Order of two Bloch levels at Γ in a body-centred cubic lattice with space group Ia3̄d

A particle in the infinite continuum has H = −∇² + V, with

V = −3 C₁ − 0.6 C₂
C₁ = sin 2x cos y sin z + cyclic
C₂ = cos 4x cos 2y − cos 4x cos 2z + cyclic

Lengths are in units of a/2π and energies of (2πħ/a)²/2m, for a cube of side a. Reciprocal vectors G = (h, j, l) have integer entries with h + j + l even, and |G|² = h² + j² + l².

At Bloch vector k = (0, 0, 0), sector A is even under (x, y, z) → (x + π, −y, z), and odd under (−x, y, z + π) and (x + π/2, −z + 3π/2, −y + π/2). Sector B is even under (z + 3π/2, y + π/2, −x + π/2), and odd under (x + π/2, z + π/2, y + π/2). Bound their lowest levels, E_A and E_B, and Δ = E_B − E_A. “+ cyclic” adds the two images, under x → y → z → x, of all the terms before it in its sum.

Bounds are rounded outwards (lower ones down, upper ones up), and each term in a sum's upper bound is rounded up. Percentages and bounds on Δ come from the printed numbers.

Term by term V ≥ −(3×3 + 0.6×6) = −12.6, and subdividing the cell proves V ≥ v = −4.51.

Sector A has symmetrized waves of kinetic energy 2, 4, 6, …, of which 14 are needed.

function | kinetic energy t | mean square
f₁ = cos y sin z | 2 | 1/4
f₂ = sin 2x | 4 | 1/2
f₃ = cos x sin 2y cos z + sin x sin y sin 2z | 6 | 1/4
f₄ = sin 2x cos 2y − sin 2x cos 2z | 8 | 1/2
f₅ = cos 3y sin z − cos y sin 3z | 10 | 1/2
f₆ = sin 2x cos 2y cos 2z | 12 | 1/8
f₇ = cos 2x cos 3y sin z + cos 2x cos y sin 3z | 14 | 1/4
f₈ = sin x sin 3y sin 2z − cos x sin 2y cos 3z | 14 | 1/4
f₉ = cos 4x cos y sin z | 18 | 1/8
f₁₀ = cos 3y sin 3z | 18 | 1/4
f₁₁ = cos 4x cos 3y sin z − cos 4x cos y sin 3z | 26 | 1/4
f₁₂ = cos 5y sin z + cos y sin 5z | 26 | 1/2
f₁₃ = cos 2x cos 5y sin z − cos 2x cos y sin 5z | 30 | 1/4
f₁₄ = cos 5y sin 3z − cos 3y sin 5z | 34 | 1/2

C₁f₁ = (1/4) f₂ + (1/4) f₃ + (1/4) f₄ − (1/4) f₆ + (1/4) f₈
C₂f₁ = −(1/4) f₅ − (1/2) f₇ + f₉ + (1/2) f₁₀ + (1/2) f₁₁ − (1/4) f₁₂ − (1/2) f₁₃ + (1/4) f₁₄
Vf₁ = −0.75 f₂ − 0.75 f₃ − 0.75 f₄ + 0.15 f₅ + 0.75 f₆ + 0.3 f₇ − 0.75 f₈ − 0.6 f₉ − 0.3 f₁₀ − 0.3 f₁₁ + 0.15 f₁₂ + 0.3 f₁₃ − 0.15 f₁₄

So f₁ has energy θ = 2, and squared couplings (after normalization) w₂ = 0.75²×2 = 1.125, w₃ = 0.75² = 0.5625, w₄ = 0.75²×2 = 1.125, w₅ = 0.15²×2 = 0.045, w₆ = 0.75²/2 = 0.28125, w₇ = 0.3² = 0.09, w₈ = 0.75² = 0.5625, w₉ = 0.6²/2 = 0.18, w₁₀ = 0.3² = 0.09, w₁₁ = 0.3² = 0.09, w₁₂ = 0.15²×2 = 0.045, w₁₃ = 0.3² = 0.09 and w₁₄ = 0.15²×2 = 0.045. W = V − v is nonnegative with mean 4.51 in f₁, so Cauchy–Schwarz gives W ≥ |Wf₁⟩⟨Wf₁|/⟨f₁, Wf₁⟩ (Aronszajn). This rank-one term lifts the lowest level of −∇² + v from −2.51 to at least E, for any E between that and the next level, −0.51, at which Σ w/(t + v − E) ≤ 4.51²/(E + 2.51) − 4.51. At E = −0.7 the left side is 1.125/0.19 + 0.5625/2.19 + 1.125/4.19 + 0.045/6.19 + 0.28125/8.19 + 0.6525/10.19 + 0.27/14.19 + 0.135/22.19 + 0.09/26.19 + 0.045/30.19 ≤ 5.922 + 0.257 + 0.269 + 0.008 + 0.035 + 0.065 + 0.020 + 0.007 + 0.004 + 0.002 = 6.589 and the right is at least 6.727, so E_A ≥ −0.7. V averages 0 in f₂, so f₁ + u f₂ has energy (2 − 3 u + 8 u²)/(1 + 2 u²), and u = 0.31 gives E_A ≤ 1.55.

Sector B starts at t = 2, 10, 12, …, of which ten are needed.

function | t | mean square
g₁ = sin(x + y) + sin(x − y) + cyclic | 2 | 3
g₂ = sin 3x cos y − cos 3x sin z + cyclic | 10 | 3/2
g₃ = sin 2x sin 2y sin 2z | 12 | 1/8
g₄ = cos 3x cos 2y sin z + sin 3x cos y cos 2z + cyclic | 14 | 3/4
g₅ = cos 4x sin y cos z + cyclic | 18 | 3/8
g₆ = sin(3x + 3y) + sin(3x − 3y) + cyclic | 18 | 3
g₇ = sin 5x cos y + cos 5x sin z + cyclic | 26 | 3/2
g₈ = cos 4x sin 3y cos z − cos 4x sin y cos 3z + cyclic | 26 | 3/4
g₉ = cos 5x cos 2y sin z − sin 5x cos y cos 2z + cyclic | 30 | 3/4
g₁₀ = sin 5x cos 3y − cos 5x sin 3z + cyclic | 34 | 3/2

C₁g₁ = (1/2) g₁ + (1/2) g₂ + (3/2) g₃ − (1/2) g₄
C₂g₁ = −(1/2) g₂ + g₄ − 2 g₅ − (1/2) g₆ + (1/2) g₇ + g₈ + g₉ + (1/2) g₁₀
Vg₁ = −1.5 g₁ − 1.2 g₂ − 4.5 g₃ + 0.9 g₄ + 1.2 g₅ + 0.3 g₆ − 0.3 g₇ − 0.6 g₈ − 0.6 g₉ − 0.3 g₁₀

Here θ = 2 − 1.5 = 0.5, and w₂ = 1.2²/2 = 0.72, w₃ = 4.5²/24 = 0.84375, w₄ = 0.9²/4 = 0.2025, w₅ = 1.2²/8 = 0.18, w₆ = 0.3² = 0.09, w₇ = 0.3²/2 = 0.045, w₈ = 0.6²/4 = 0.09, w₉ = 0.6²/4 = 0.09 and w₁₀ = 0.3²/2 = 0.045. Now W has mean 3.01, and E = 0.21 lies between −2.51 and 5.49. The sum is 0.72/5.28 + 0.84375/7.28 + 0.2025/9.28 + 0.27/13.28 + 0.135/21.28 + 0.09/25.28 + 0.045/29.28 ≤ 0.137 + 0.116 + 0.022 + 0.021 + 0.007 + 0.004 + 0.002 = 0.309, against 3.01²/2.72 − 3.01 ≥ 0.32, so E_B ≥ 0.21. V averages −0.3 in g₂, so g₁ + u g₂ has energy (0.5 − 1.2 u + 4.85 u²)/(1 + 0.5 u²), and u = 0.13 gives E_B ≤ 0.43.

So far −1.34 ≤ Δ ≤ 1.13, which leaves the order open. Now let P project on a sector's n functions of least kinetic energy, listed above or not. Ritz's upper bound ignores the rest. Schur's lower bound keeps the couplings to them, but lowers V to −4.51 among them. Aronszajn's lowers W = V + 4.51 ≥ 0 to WP(PWP)⁻¹PW, and also bounds the second level, which Temple's inequality needs.

sector | n | Ritz (upper) | Schur | Aronszajn | Temple | (upper − best lower)/splitting | time
A | 1 | 2.00 | −0.99 | −0.70 | no bound | 348% | 5 ms
A | 3 | 1.26 | 0.87 | 0.91 | 0.07 | 45% | 4 ms
A | 9 | 1.079 | 1.060 | 1.061 | 0.948 | 2.3% | 5 ms
A | 20 | 1.0678 | 1.0626 | 1.0627 | 1.0160 | 0.66% | 8 ms
A | 44 | 1.063289 | 1.063236 | 1.063236 | 1.062306 | 0.0068% | 13 ms
A | 99 | 1.06324068 | 1.06324013 | 1.06324013 | 1.06322387 | 7.1×10⁻⁵% | 37 ms
B | 1 | 0.50 | 0.19 | 0.22 | 0.06 | 36% | 4 ms
B | 3 | 0.330 | 0.275 | 0.277 | 0.245 | 6.8% | 4 ms
B | 8 | 0.2917 | 0.2870 | 0.2871 | 0.2772 | 0.59% | 5 ms
B | 19 | 0.287781 | 0.287704 | 0.287705 | 0.287330 | 0.0098% | 6 ms
B | 42 | 0.28770989 | 0.28770976 | 0.28770976 | 0.28770857 | 1.7×10⁻⁵% | 9 ms

Hence −0.77553092 ≤ Δ ≤ −0.77553024, and B is lower. Among all the levels at this k (uncertified), E_A is shared by bands 6 to 8 and E_B is band 2.

First-order perturbation theory gives Δ = −1.5. Second order gives 2 − 1.125/2 − 0.5625/4 − 1.125/6 − 0.045/8 − 0.28125/10 − 0.6525/12 − 0.27/16 − 0.135/24 − 0.09/28 − 0.045/32 ≈ 0.99413 for A, which is provably too low, by about 8.9% of |Δ|. For B it gives 0.5 − 0.72/8 − 0.84375/10 − 0.2025/12 − 0.27/16 − 0.135/24 − 0.09/28 − 0.045/32 ≈ 0.28163, which is provably too low, by about 0.78% of |Δ|.

Against E_B ≈ 0.287710, at n = 8 the Ritz value, 0.291679, is 0.003969 too high and the Schur bound, 0.287051, is 0.000659 too low. The omitted part of the state has mean kinetic energy 32 and mean potential −0.1 (uncertified), where the bound assumes −4.51. Giving every omitted function the least of their kinetic energies, 30, makes the Schur bound 0.286685, which multiplies its error by 1.6. Using the floor −12.6 instead makes the Schur bound 0.285035, which multiplies its error by 4.1.